Testing the textbook uncertainty estimate for a Coulomb-plus-quadratic potential on the half-line

(a) A particle on the half-line x > 0, with ψ(0) = 0, has H = −d²/dx² + V with V = x²/4 − 1/x (ħ²/2m = 1). E₀ is its lowest energy. The kinetic energy here is at least (9/4)/⟨x²⟩. Let C be the minimum over s > 0 of F = 9/(4s²) + V(s). Prove or refute the claim E₀ ≥ C.
(b) As in (a), with V = x² − 1/x.
(c) As in (a), with V = 9x² − 1/x.

Bounds, including those on C, are rounded outwards (lower ones down, upper ones up). Gaps and percentages come from the rounded numbers as printed.

(a) Writing ψ = xf(x) makes f a radial function in 3 dimensions, with ∇²f = f″ + 2f′/x and weight x².

Jensen's inequality would settle it if V were convex in x², but −1/x is concave in it. Here F = s²/4 − 1/s + 9/(4s²), and
  s²(F − 89/100) = s⁴/4 − 89s²/100 − s + 9/4 = (1/4)(s² − 12/5)² + (31/100)(s − 50/31)² + 11/3100 ≥ 0
while F(3/2) = 9/16 − 2/3 + 1 = 43/48 < 0.896. So C is at most that, and at least 89/100 = 0.89.

The state f = e^(−a²x²/2) has ⟨xⁿ⁺²⟩/⟨xⁿ⟩ = (n + 3)/(2a²) and ⟨x⟩ = 2/(√π·a), and kinetic energy 3a²/2. So ⟨H⟩ = 3a²/2 + 3/(8a²) − 2a/√π, which has a minimum near a = 0.824, and a = 3/4 gives E₀ ≤ 27/32 + 2/3 − 3/(2√π) = 145/96 − 3/(2√π) < 0.665. That is less than C, so the claim is false.

A valid lower bound. For real W(x), integrating ‖f′ + Wf‖² by parts gives H = A†A + U, with A = d/dx + W and U = V + div W − W², where div W = W′ + 2W/x (it is enough to treat f that vanish near x = 0). As A†A ≥ 0, E₀ ≥ inf U, and a number lies under U if the difference can be written with no negative term. With W = bx + a, U = (1/4 − b²)x² − 2abx + 3b − a² + (2a − 1)/x, and inf U is largest near a = 0.500 and b = 0.358. For W = 3x/8 + 1/2,
  div W = 9/8 + 1/x and W² = 9x²/64 + 3x/8 + 1/4
  U = 7x²/64 − 3x/8 + 7/8
  U − 31/56 = 7x²/64 − 3x/8 + 9/28 = (7/64)(x − 12/7)² ≥ 0
so E₀ ≥ 31/56 > 0.553.

So 0.553 ≤ E₀ ≤ 0.665, a gap of 11% of the kinetic energy (1.05). Numerically (uncertified) E₀ ≈ 0.6119. On the same scale the lower bound misses it by 5.6%, and the upper by 5.1%. C ≈ 0.8919 lies above the numerical E₀ by 27% of that scale.

(b) Jensen's inequality would settle it if V were convex in x², but −1/x is concave in it. Here F = s² − 1/s + 9/(4s²), and
  s²(F − 43/20) = s⁴ − 43s²/20 − s + 9/4 = (s² − 13/10)² + (9/20)(s − 10/9)² + 1/225 ≥ 0
while F(6/5) = 36/25 − 5/6 + 25/16 = 2603/1200 < 2.170. So C is at most that, and at least 43/20 = 2.15.

The state f = e^(−a²x²/2) has ⟨xⁿ⁺²⟩/⟨xⁿ⟩ = (n + 3)/(2a²) and ⟨x⟩ = 2/(√π·a), and kinetic energy 3a²/2. So ⟨H⟩ = 3a²/2 + 3/(2a²) − 2a/√π, which has a minimum near a = 1.11, and a = 7/6 gives E₀ ≤ 49/24 + 54/49 − 7/(3√π) < 1.828. That is less than C, so the claim is false.

A valid lower bound. With W = kx + b + a/x, U = (1 − k²)x² − 2bkx − 2ak − b² + 3k + (−2ab + 2b − 1)/x + (a − a²)/x², and inf U is largest near a = 0.0269, b = 0.394 and k = 0.876. For W = 7x/8 + 2/5 + 1/(40x),
  div W = 21/8 + 4/(5x) + 1/(40x²) and W² = 49x²/64 + 7x/10 + 163/800 + 1/(50x) + 1/(1600x²)
  U = 15x²/64 − 7x/10 + 1937/800 − 11/(50x) + 39/(1600x²)
  x²(U − 7/4) = 15x⁴/64 − 7x³/10 + 537x²/800 − 11x/50 + 39/1600 = (15/64)(x² − 112x/75 + 3/10)² + (4/525)(x − 21/32)² + 19x²/56000 ≥ 0
so E₀ ≥ 7/4 = 1.75.

So 1.750 ≤ E₀ ≤ 1.828, a gap of 4.1% of the kinetic energy (1.88). Numerically (uncertified) E₀ ≈ 1.7852. On the same scale the lower bound misses it by 1.9%, and the upper by 2.3%. C ≈ 2.1537 lies above the numerical E₀ by 20% of that scale.

(c) Jensen's inequality would settle it if V were convex in x², but −1/x is concave in it. Here F = 9s² − 1/s + 9/(4s²), and
  s²(F − 113/15) = 9s⁴ − 113s²/15 − s + 9/4 = s(s − 2/3)²(9s + 12) + (67/15)(s − 95/134)² + 1/201 ≥ 0
while F(2/3) = 4 − 3/2 + 81/16 = 121/16 < 7.563. So C is at most that, and at least 113/15 > 7.533.

The state f = e^(−a²x²/2) has ⟨xⁿ⁺²⟩/⟨xⁿ⟩ = (n + 3)/(2a²) and ⟨x⟩ = 2/(√π·a), and kinetic energy 3a²/2. So ⟨H⟩ = 3a²/2 + 27/(2a²) − 2a/√π, which has a minimum near a = 1.83, and a = 7/4 gives E₀ ≤ 147/32 + 216/49 − 7/(2√π) < 7.028. That is less than C, so the claim is false.

A valid lower bound. With W = kx + b + a/x, U = (9 − k²)x² − 2bkx − 2ak − b² + 3k + (−2ab + 2b − 1)/x + (a − a²)/x², and inf U is largest near a = 0.0203, b = 0.370 and k = 2.81. For W = 14x/5 + 3/8 + 3/(160x),
  div W = 42/5 + 3/(4x) + 3/(160x²) and W² = 196x²/25 + 21x/10 + 393/1600 + 9/(640x) + 9/(25600x²)
  U = 29x²/25 − 21x/10 + 13047/1600 − 169/(640x) + 471/(25600x²)
  x²(U − 691/100) = 29x⁴/25 − 21x³/10 + 1991x²/1600 − 169x/640 + 471/25600 = (29/25)(x² − 105x/116 + 1/8)² + (1/448)(x − 7/20)² + 139x²/81200 ≥ 0
so E₀ ≥ 691/100 = 6.91.

So 6.910 ≤ E₀ ≤ 7.028, a gap of 2.3% of the kinetic energy (5.08). Numerically (uncertified) E₀ ≈ 6.9629. On the same scale the lower bound misses it by 1.0%, and the upper by 1.3%. C ≈ 7.5569 lies above the numerical E₀ by 12% of that scale.